Band minimum with anisotropic spin–orbit coupling, in a square lattice with plane group p4gm

A spin-½ particle in the infinite plane has H = p² + 0.5 p₁σy − 0.25 p₂σx + V, where p₁ and p₂ are the components of −i∇ along ∇x and across it (on the side of ∇y), and

V = −0.6 C₁ − 1.5 C₂ − C₃
C₁ = cos 2x + cos 2y
C₂ = sin 2x sin y − sin x sin 2y
C₃ = cos 3x cos y + cos x cos 3y

Lengths are in units of a/2π and energies of (2πħ/a)²/2m, for a square of side a. Reciprocal vectors G = (h, j) have integer entries, and |G|² = h² + j². Bound its least energy E₁ over all Bloch vectors.

Bounds are rounded outwards (lower ones down, upper ones up), and squared distances are rounded up. Percentages come from the printed numbers.

Term by term V ≥ −(0.6×2 + 1.5×2 + 1×2) = −6.2, and subdividing the cell proves V ≥ v = −3.21. First bound E₀, the least energy of p² + V, whose eigenfunction is positive and so fully symmetric.

function | t = p² | mean square
f₁ = 1 | 0 | 1
f₂ = cos x cos y | 2 | 1/4
f₃ = cos 2x + cos 2y | 4 | 1
f₄ = sin 2x sin y − sin x sin 2y | 5 | 1/2
f₅ = cos 3x cos y + cos x cos 3y | 10 | 1/2
f₆ = sin 3x sin 2y − sin 2x sin 3y | 13 | 1/2
f₇ = cos 4x + cos 4y | 16 | 1
f₈ = sin 4x sin y − sin x sin 4y | 17 | 1/2
f₉ = cos 3x cos 3y | 18 | 1/4
f₁₀ = cos 4x cos 2y + cos 2x cos 4y | 20 | 1/2
f₁₁ = sin 4x sin 3y − sin 3x sin 4y | 25 | 1/2
f₁₂ = sin 5x sin 2y − sin 2x sin 5y | 29 | 1/2

C₁f₁ = f₃
C₂f₁ = f₄
C₃f₁ = f₅
Vf₁ = −0.6 f₃ − 1.5 f₄ − f₅
C₁f₄ = −(1/2) f₄ − (1/2) f₆ + (1/2) f₈
C₂f₄ = (1/2) f₁ − (1/2) f₂ − (1/4) f₃ + (1/2) f₅ − (1/4) f₇ − (1/2) f₉ + (1/4) f₁₀
C₃f₄ = (1/2) f₄ − (1/4) f₆ − (1/4) f₈ − (1/4) f₁₁ + (1/4) f₁₂
Vf₄ = −0.75 f₁ + 0.75 f₂ + 0.375 f₃ − 0.2 f₄ − 0.75 f₅ + 0.55 f₆ + 0.375 f₇ − 0.05 f₈ + 0.75 f₉ − 0.375 f₁₀ + 0.25 f₁₁ − 0.25 f₁₂

Orthogonal to f₁ and f₄, p² + V ≥ t + v ≥ 2 − 3.21 = −1.21. So E = −1.268 is a lower bound if the Schur complement of p² + V − E on f₁ and f₄ is nonnegative. Each other function lowers that by at most the product of its couplings over t + v − E, which leaves [[a, b], [b, c]], with
a = 1.268 − 0.36/2.058 − 0.5/8.058 ≥ 1.031
c = 3.034 − 0.140625/0.058 − 0.140625/2.058 − 0.28125/8.058 − 0.15125/11.058 − 0.140625/14.058 − 0.00125/15.058 − 0.140625/16.058 − 0.0703125/18.058 − 0.03125/23.058 − 0.03125/27.058 ≥ 0.4672
|b| = |−0.75 + 0.225/2.058 − 0.375/8.058| ≤ 0.6873
As a > 0 and ac ≥ b², E₀ ≥ −1.268. From above, f₁ + u f₄ has energy (−1.5 u + 2.4 u²)/(1 + 0.5 u²), and u = 0.3 gives E₀ ≤ −0.223. More functions give −0.36109 ≤ E₀ ≤ −0.36108.

Without V the least energy is min [p² − 0.5 |p|] = −0.0625, so E₁ ≥ −3.2725. Multiplying the minimizing spinor plane wave by that eigenfunction gives E₁ ≤ E₀ − 0.0625 ≤ −0.4235. Completing squares, H = (p₁ + 0.25σy)² + (p₂ − 0.125σx)² − 0.078125 + V. A gauge field, even a matrix one, can't bring the kinetic energy below that of the spinor's modulus, so this diamagnetic inequality gives E₁ ≥ E₀ − 0.078125 ≥ −0.4393. Or give a share s of p² to the spin terms and the rest to V, and add the two parts' least energies. These rows include the best of s = 0.1, 0.2, …, 0.9:

s | spin part ≥ | lattice part ≥ | E₁ ≥
0.1 | −0.6250 | −0.3995 | −1.0245
0.3 | −0.2084 | −0.5061 | −0.7145
0.5 | −0.1250 | −0.6845 | −0.8095

V's symmetries that keep the two axes, with the spin turned to match, and time reversal leave 1/4 of the zone, a quadrilateral with corners Γ = (0, 0), X = (1/2, 0), X′ = (0, 1/2) and M = (1/2, 1/2). Keep 354 spinor waves, and use H ≥ p² − 0.5 |p| − 3.21 on the rest, with |p| ≥ |G| − max |k|, in a Schur complement at energy 0.5, to get a lower matrix. Cut the domain into cells, and let μ be the lower matrix's least eigenvalue at k, which is at most the lowest band there. For any point c, μ − |k − c|² is concave in k, so its least value at the corners bounds the whole cell. With rounded entries, eight triangles give E₁ ≥ −0.4273:

corners | μ there | c | squared distance to c | least difference
Γ, X′, M | −0.3711, −0.2642, −0.1849 | (0.16, 0.16) | 0.0512, 0.1412, 0.2312 | −0.4223
Γ, (1/4, 0), (1/8, 1/8) | −0.3711, −0.4256, −0.4047 | (0.23, 0.02) | 0.0533, 0.0008, 0.0221 | −0.4268
(1/8, 1/8), (1/4, 0), (1/4, 1/8) | −0.4047, −0.4256, −0.4153 | (0.23, 0.02) | 0.0221, 0.0008, 0.0115 | −0.4268
(1/8, 1/8), (1/4, 1/8), (1/4, 1/4) | −0.4047, −0.4153, −0.3841 | (0.23, 0.12) | 0.0111, 0.0005, 0.0173 | −0.4158
(1/4, 0), (3/8, 1/8), (1/4, 1/8) | −0.4256, −0.4006, −0.4153 | (0.25, 0.02) | 0.0004, 0.0267, 0.0111 | −0.4273
(1/4, 0), X, (3/8, 1/8) | −0.4256, −0.3712, −0.4006 | (0.27, 0.01) | 0.0005, 0.0530, 0.0243 | −0.4261
(1/4, 1/8), (3/8, 1/8), (1/4, 1/4) | −0.4153, −0.4006, −0.3841 | (0.25, 0.12) | 0.0001, 0.0157, 0.0169 | −0.4163
(1/4, 1/4), X, M | −0.3841, −0.3712, −0.1849 | (0.36, 0.14) | 0.0242, 0.0392, 0.1492 | −0.4104

Ritz's value at (1/4, 0) gives E₁ ≤ −0.425519. The slack is the distance to the best upper bound, as a share of E₀ − E₁ ≈ 0.0644. Now bisect the worst cell repeatedly, each half keeping its parent's bound if that is better. Here the corner values and distances aren't rounded.

method | E₁ ≥ | slack | time
diamagnetic | −0.4393 | 21% | –
sharing, s = 0.3 | −0.7145 | 449% | –
two triangles | −0.4377 | 19% | 0.2 s
eight triangles | −0.42640 | 1.4% | 1.5 s
30 triangles | −0.425546 | 0.042% | 6.3 s

So −0.425546 ≤ E₁ ≤ −0.425519. At Γ the band is at least −0.3711, so the minimum isn't there. The spin terms gain between 1.03 and 1.04 times what they do without V. At other couplings:

spin–orbit terms times | E₀ − E₁ | without V | a near-best k
0.5 | [0.0161, 0.0162] | 0.0156 | (0.13, 0)
1 | [0.0644, 0.0645] | 0.0625 | (0.25, 0)
1.5 | [0.1449, 0.1450] | 0.1406 | (0.38, 0)